Ising model on the simple cubic lattice, with J₁, J₃, J₅ and J₆

The infinite simple cubic lattice consists of the integer points (x, y, z), with metric R² = x² + y² + z². Each site has a spin σ = ±1, and H = Σ J σᵢσⱼ, counting each pair once, with couplings labelled by symmetry class.

class | R² | example | pairs per site
1 | 1 | (0,0,0) to (1,0,0) | 3
3 | 3 | (0,0,0) to (1,1,1) | 4
5 | 5 | (0,0,0) to (2,1,0) | 12
6 | 6 | (0,0,0) to (2,1,1) | 12

Bound the ground-state energy per site, E₀, for (J₁, J₃, J₅, J₆) = (3, −3, 1, 1), (−5, 1, 1, 1), (20, 6, −3, 1) and (5, −1, −2, 1).

With spatial averages C = ⟨σᵢσⱼ⟩, the energy per site is E = 3J₁C₁ + 4J₃C₃ + 12J₅C₅ + 12J₆C₆. An inequality that holds in every state of a small cluster can be averaged over all the cluster's symmetry images. That makes it a linear constraint on these moments in any configuration, periodic or not. Below, a, b, c, … are the values on a cluster's sites, in order, and brackets give the classes of their pairs. Each step adds a constraint that the last optimum violates, and minimizes E again. The steps were picked from a wider search, with the final certificate known.

For (3, −3, 1, 1), E = 9C₁ − 12C₃ + 12C₅ + 12C₆. Term by term, E ≥ −45 at the moments (C₁, C₃, C₅, C₆) = (−1, 1, −1, −1).
On the triangle a (0,0,0), b (1,2,0), c (2,0,1) [ab, ac in class 5; bc in 6], ⟨(a+b+c)²⟩ = 3 + 4C₅ + 2C₆ ≥ 1, as the sum is odd, so L₁ = 1 + 2C₅ + C₆ ≥ 0. It was −2 at the last optimum; now linear programming gives E ≥ −33 at (−1, 1, 0, −1).
On the equilateral triangle a (1,2,0), b (0,0,1), c (2,1,2) [all pairs in class 6], (a+b+c)² ≥ 1 gives L₂ = 1 + 3C₆ ≥ 0. It was −2; now E ≥ −29 at (−1, 1, −1/3, −1/3).
On (0,0,0), (1,0,0), (2,1,1) [ab in 1; bc in 3; ac in 6], (a+b−c)² ≥ 1 gives L₃ = 1 + C₁ − C₃ − C₆ ≥ 0. It was −2/3; now E ≥ −23 at (−1/3, 1, −1/3, −1/3).
The certificate is E + 23 = 6L₁ + 5L₂ + 9L₃ + 3(1 − C₃), in which no term is negative. From above, a search of periodic cells suggests σ = −1 only where y + z ≡ 0 mod 2 (2-site cell). Per cell 4 of 6, 0 of 8, 16 of 24 and 16 of 24 pairs are antiparallel, which matches the optimum, so E₀ = −23.
Relative to the ordering energy (a uniformly random configuration’s energy minus this one’s), 23, the gap went 96%, 43%, 26%, 0, and dropping one constraint reopens it to 35% (L₁), 43% (L₂) or 26% (L₃). For general couplings the multipliers are 6J₅ on L₁, J₁ − 2J₅ + 4J₆ on L₂, 3J₁ on L₃ and −3J₁ − 4J₃ on (1 − C₃). Varying J₅ alone, the proof holds for 0 ≤ J₅ ≤ 7/2.

For (−5, 1, 1, 1), E = −15C₁ + 4C₃ + 12C₅ + 12C₆. With L₁ to L₃, E ≥ −27 at (1, −1, −1/3, −1/3).
On (0,0,0), (1,2,0), (2,1,1) [bc in 3; ab in 5; ac in 6], (a+b+c)² ≥ 1 gives L₄ = 1 + C₃ + C₅ + C₆ ≥ 0. It was −2/3; now E ≥ −73/3 at (1, −1/3, −1/3, −1/3).
On the parallelogram a (1,1,0), b (−1,0,0), c (0,0,0), d (0,1,0) [bc, cd, da in 1; ab in 5], one of a ≠ b, b = c, c = d, d = a must fail. Their failure rates obey (1 + C₅)/2 + 3(1 − C₁)/2 ≥ 1, or L₅ = 2 − 3C₁ + C₅ ≥ 0. It was −4/3; now E ≥ −53/3 at (5/9, −1/3, −1/3, −1/3).
On a (0,−1,−1), b (1,0,0), c (2,0,0), d (1,1,0), e (0,0,1) [bc, bd in 1; be, cd in a further class 2, with R² = 2; ab, de in 3; ae, ce in 5; ac, ad in 6], ⟨(a−b+c+d+e)²⟩ = 5 − 4C₁ + 4C₅ + 4C₆ ≥ 1, so L₆ = 1 − C₁ + C₅ + C₆ ≥ 0. It was −2/9; now E ≥ −50/3 at (2/3, −2/3, 0, −1/3).
On a (0,0,−1), b (0,−1,0), c (−1,0,0), d (0,0,0), e (1,1,0), f (1,0,1), g (0,1,1), k (1,1,1) [ad, bd, cd, ek, fk, gk in 1; ab, ac, bc, de, df, dg, ef, eg, fg in 2; ae, bf, cg, dk in 3; af, ag, be, bg, ce, cf in 5; ak, bk, ck in 6], ⟨(a+b+c−2d+e+f+g−k)²⟩ = 11 − 18C₁ + 10C₃ + 12C₅ − 6C₆ ≥ 1, so L₇ = 5 − 9C₁ + 5C₃ + 6C₅ − 3C₆ ≥ 0. It was −10/3; now E ≥ −14 at (2/3, 0, 0, −1/3).
The certificate is E + 14 = (5/2)L₂ + (3/10)L₅ + (69/10)L₆ + (4/5)L₇. Take σ = −1 only where z ≡ 0, 1 mod 4 (4-site cell). Per cell 2 of 12, 8 of 16, 24 of 48 and 32 of 48 pairs are antiparallel, which matches the optimum, so E₀ = −14.
Relative to the ordering energy, 14, the gap went 93%, 74%, 26%, 19%, 0, and dropping one constraint reopens it to 36% (L₂), 1.4% (L₅), 11% (L₆) or 19% (L₇). The simpler choice of σ = −1 only where z ≡ 0 mod 2 (2-site cell) has moments (1/3, −1, 1/3, −1/3), so the certificate's nonzero terms are L₅ = 4/3 and L₆ = 2/3, and it lies (3/10)·(4/3) + (69/10)·(2/3) = 5 above the lower bound.

For (20, 6, −3, 1), E = 60C₁ + 24C₃ − 36C₅ + 12C₆. With L₁ to L₇, E ≥ −124 at (−1, −1, 1, −1/3).
On the sites of L₃, (a+b+c)² ≥ 1 gives L₈ = 1 + C₁ + C₃ + C₆ ≥ 0. It was −4/3; now E ≥ −108 at (−1, −1, 1, 1).
On (0,0,0), (2,1,0), (0,0,1) [ac in 1; ab in 5; bc in 6], (a−b+c)² ≥ 1 gives L₉ = 1 + C₁ − C₅ − C₆ ≥ 0. It was −2; now E ≥ −68 at (−1, 1/3, 1/3, −1/3).
On the sites of L₅, one of a = b, b ≠ c, c ≠ d, d ≠ a must fail. Their failure rates obey (1 − C₅)/2 + 3(1 + C₁)/2 ≥ 1, or L₁₀ = 2 + 3C₁ − C₅ ≥ 0. It was −4/3, but (−1/3, −1/3, 1, −1/3) still reaches −68.
On the sites of L₁, (b+c−a)² ≥ 1 gives L₁₁ = 1 − 2C₅ + C₆ ≥ 0. It was −4/3; now E ≥ −60 at (−1/2, −1/2, 1/2, 0).
On a (2,0,0), b (0,1,0), c (1,1,0), d (0,0,1), e (1,0,1) [bc, de in 1; ac, ae, bd, ce in 2; be, cd in 3; ab, ad in 5], ⟨(b+c+d+e−a)²⟩ = 5 + 4C₁ + 4C₃ − 4C₅ ≥ 1, so L₁₂ = 1 + C₁ + C₃ − C₅ ≥ 0. It was −1/2; now E ≥ −52 at (−5/9, −1/9, 1/3, −1/3).
On (0,0,0), (1,0,0), (2,1,0) [ab in 1; bc in 2; ac in 5], (a+b−c)² ≥ 1 gives 1 + C₁ − C₅ − C₂ ≥ 0. On the centred tetrahedron a (0,0,0), b (2,2,0), c (1,1,1), d (2,0,2), e (0,2,2) [ac, bc, cd, ce in 3; ab, ad, ae, bd, be, de in a further class 7, with R² = 8], ⟨(a+b+c+d+e)²⟩ = 5 + 8C₃ + 12C₇ ≥ 1, so 1 + 2C₃ + 3C₇ ≥ 0. On a (0,0,0), b (1,0,0), c (0,1,0), d (1,1,0), e (2,2,0) [ab, ac, bd, cd in 1; ad, bc, de in 2; be, ce in 5; ae in 7], ⟨(a+b+c+d−e)²⟩ = 5 + 8C₁ − 4C₅ + 2C₂ − 2C₇ ≥ 1, so 2 + 4C₁ − 2C₅ + C₂ − C₇ ≥ 0. Adding these three with weights 3, 1 and 3 cancels C₂ and C₇ and leaves L₁₃ = 10 + 15C₁ + 2C₃ − 9C₅ ≥ 0. It was −14/9; now E ≥ −620/13 at (−17/39, −3/13, 1/3, −1/3).
On a (1,0,−1), b (0,0,0), c (2,0,0), d (0,1,0), e (1,1,0), f (2,1,0), g (1,2,0), k (0,0,1), l (2,0,1), m (0,1,1), o (2,1,1), add these lines, whose means follow the arrows:
  10eg + 3(bk + cl + km + lo) + 2(bd + cf + dm + fo) → 30C₁
  10(ek + el) → 20C₃
  −2(bf + cd + do + fm) − 3(bl + ck + ko + lm) − 10(ag + ak + al) → −50C₅
  10(gk + gl) − 2(bo + cm) − 3(dl + fk) → 10C₆
  3(dk + fl) + 2(bm + co) − 10ae → 0, in class 2
  6kl − 2(bc + df + mo) → 0, in a further class 4, with R² = 4
Over 2¹¹ states the least sum is −30, so L₁₄ = 3 + 3C₁ + 2C₃ − 5C₅ + C₆ ≥ 0. It was −10/13; now E ≥ −140/3 at (−5/9, −1/3, 1/9, −1/9).
The certificate is E + 140/3 = (32/3)L₈ + (16/3)L₁₂ + (8/3)L₁₃ + (4/3)L₁₄. Take σ = −1 only where 2x + 3y − 2z ≡ 0, 1, 2 mod 6 (6-site cell). Per cell 14 of 18, 16 of 24, 32 of 72 and 40 of 72 pairs are antiparallel, which matches the optimum, so E₀ = −140/3.
Relative to the ordering energy, 140/3, the gap went 166%, 131%, 46%, 46%, 29%, 11%, 2.2%, 0, and dropping one constraint reopens it to 11% (L₈), 5.2% (L₁₂), 5.2% (L₁₃) or 2.2% (L₁₄). The simpler choice of σ = −1 only where 2x + 2y + z ≡ 0, 1 mod 4 (4-site cell) has moments (−2/3, 0, 0, −1/3), so the certificate's nonzero terms are L₁₂ = 1/3 and L₁₄ = 2/3, and it lies (16/3)·(1/3) + (4/3)·(2/3) = 8/3 above the lower bound.

For (5, −1, −2, 1), E = 15C₁ − 4C₃ − 24C₅ + 12C₆. With L₁ to L₁₄, E ≥ −211/9 at (−5/9, 7/9, 1/3, −1/3).
On a (0,0,−1), b (−1,−1,0), c (0,0,0), d (0,1,0), e (1,0,1) [ac, cd in 1; ad, bc, ce in 2; ab, de in 3; ae, bd in 5; be in 6], ⟨(a−b+c+d−e)²⟩ = 5 + 4C₁ − 4C₃ − 4C₅ + 2C₆ − 2C₂ ≥ 1, so 2 + 2C₁ − 2C₃ − 2C₅ + C₆ − C₂ ≥ 0. On a (0,−1,0), b (−1,0,0), c (0,0,0), d (1,0,0), e (0,1,0), f (0,0,2) [ac, bc, cd, ce in 1; ab, ad, be, de in 2; ae, bd, cf in 4; af, bf, df, ef in 5], ⟨(a+b+2c+d+e−f)²⟩ = 9 + 16C₁ − 8C₅ + 8C₂ ≥ 1, so 1 + 2C₁ − C₅ + C₂ ≥ 0. Adding these two cancels C₂ and leaves L₁₅ = 3 + 4C₁ − 2C₃ − 3C₅ + C₆ ≥ 0. It was −19/9; now E ≥ −18 at (−8/21, 1/14, 1/3, −1/3).
On a (0,0,−1), b (1,0,−1), c (0,1,−1), d (0,−1,0), e (1,−1,0), f (−1,0,0), g (0,0,0), k (1,0,0), l (−1,1,0), m (0,1,0), o (0,−1,1), p (−1,0,1), r (0,0,1), s (1,1,1), add:
  6(ag + dg + fg) + 2(gk + gm + gr) + bk + cm + ek + lm + or + pr − (ab + ac + de + do + fl + fp) → 24C₁
  8gs − 2(ae + al + bd + cf + dp + fo) → −4C₃
  −(br + cr + em + kl + kp + mo) − 3(ao + ap + bf + cd + dl + ef) − 4(bs + cs + es + ls + os + ps) → −48C₅
  4(as + ds + fs) + 2(bl + bo + ce + cp + ep + lo) → 24C₆
  2(ad + af + bc + be + cl + df + eo + lp + op) + ak + am + dk + dr + fm + fr − 4(bg + cg + eg + gl + go + gp) → 0, in class 2
Over 2¹⁴ states the least sum is −28, so L₁₆ = 7 + 6C₁ − C₃ − 12C₅ + 6C₆ ≥ 0. It was −19/14; now E ≥ −1586/101 at (−178/303, −3/101, 38/303, −1/3).
On a cluster of 14 sites, optimized weights (not listed), checked on all 2¹⁴ states, give L₁₇ = 23 + 21C₁ + 2C₃ − 27C₅ + 27C₆ ≥ 0. It was −180/101; now E ≥ −298/19 at (−26/57, 3/19, 10/57, −1/3).
The certificate is E + 298/19 = (14/95)L₂ + (111/95)L₁₅ + (32/19)L₁₆ + (1/95)L₁₇. Take σ = −1 only where 4x + 5y − 2z ≡ 0, 1, 3, 4, 7 mod 10 (10-site cell). Per cell 22 of 30, 16 of 40, 52 of 120 and 80 of 120 pairs are antiparallel, and the moments are (−7/15, 1/5, 2/15, −1/3), so −298/19 ≤ E₀ ≤ −15. The gap, (32/19)·(2/5) + (1/95)·1 = 13/19, comes from L₁₆ = 2/5 and L₁₇ = 1. The search did not close it.
Relative to the ordering energy, 15, the gap went 56%, 20%, 4.7%, 4.6%, and dropping one constraint widens it to 6.0% (L₂), 15% (L₁₅), 17% (L₁₆) or 4.7% (L₁₇). The simpler choice of σ = −1 only where 2x + 2y + z ≡ 0, 1 mod 4 (4-site cell) has moments (−2/3, 0, 0, −1/3), so the certificate's nonzero term is L₁₆ = 1, and it lies (32/19)·1 = 32/19 above the lower bound.

The searches whose results were kept took 6 s.